A Delsarte–Yudin test of the axes through an extended cyclic code of length 64 and dimension 9 over GF(2) as a ground state of 1/r² on ℝP⁶³

N = 256 undirected axes in ℝ⁶⁴ act as classical particles. Two at an angle θ have the distance r = sin θ. The energy E sums 1/r² over all 32640 pairs, and E₀ is its minimum. The candidate is the axes through the sequences of length 63 over GF(2) that obey the linear recurrence with characteristic polynomial z⁹ + z⁸ + z² + 1, each followed by its sum, with each symbol replaced by ±1 and the whole vector normalized.

Bounds are rounded outwards (lower ones down, upper ones up). Unlike other decimals, differences from a bound (also as percentages) use its printed value.

Words that differ in w places have the inner product 1 − (1/32)w. The code is linear, and listing it gives each word's partners as 3 at w = 22, 63 at w = 26, 126 at w = 30, 126 at w = 32, 126 at w = 34, 63 at w = 38, 3 at w = 42, 1 at w = 64. Opposite points share an axis, so the counts at ± each inner product are added and halved.

With t = cos²θ, a pair has f(t) = 1/(1 − t). The zonal polynomials of ℝP⁶³ are P₁ = (64t − 1)/63, P₂ = (1496t² − 132t + 1)/1365, P₃ = (22848t³ − 4760t² + 204t − 1)/18291, … Decimals are calculated from unrounded values, and then rounded.
t | partners n | f | P₁ | P₂ | P₃
0 | 63 | 1 | −1/63 | 1/1365 | −1/18291
1/256 | 126 | 256/255 | −1/84 | 277/745472 | −1.5002×10⁻⁵
9/256 | 63 | 256/247 | 5/252 | −1129/860160 | 7.0061×10⁻⁵
25/256 | 3 | 256/231 | 1/12 | 927/532480 | −0.00028397
So E/N = ½ Σ n f = 129.05717. The candidate's structure factors S_k = 1 + Σ n P_k are S₁ = 0, S₂ = 8449/8320, S₃ = 890323/891904, so it's a 1-design. Any configuration's S_k are sums of squares, and for h = Σ c_k P_k,
2E/N = 256c₀ − h(1) + Σ n (f − h) + Σ_(k≥1) c_k S_k.
A bound needs h ≤ f and c₁, c₂, … ≥ 0.

Interpolating f at its own 0, 1/256, 1/256, 9/256, 9/256, 25/256, 25/256 gives Newton coefficients 1, 256/255, 65536/65025, 1.0445821, 1.0826438, 1.199813, 1.3296629, and h = 1.0163934 + 1.0819651 P₁ + 1.1473874 P₂ + 1.2092008 P₃ + 1.2328278 P₄ + 1.0696621 P₅ + 0.53973121 P₆. It proves E₀/N ≥ 126.449, and misses the candidate by (c₂S₂ + c₃S₃ + c₄S₄ + c₅S₅ + c₆S₆)/2 ≈ 2.61.

With S₁ = 0 the 255 partners have the mean t = 1/85, so Jensen's inequality suggests a tangent there. At t = 1/85, f = 85/84 and f′ = 7225/7056, so the tangent is h = 21845/21504 + (7225/7168) P₁. The slack f − h = (7225/7056)(t − 1/85)²/(1 − t) is nonnegative on [0, 1). Hence E₀/N ≥ (256c₀ − h(1))/2 = (256 × 21845/21504 − 85/42)/2, and
129.0178 ≤ E₀/N ≤ 129.0572.

These bounds differ by 0.0394, which is 7.4% of the 0.533 saved over random positions. Of the slack, 11.4% comes from t = 0, 10.2% from t = 1/256, 46.5% from t = 9/256 and 31.9% from t = 25/256.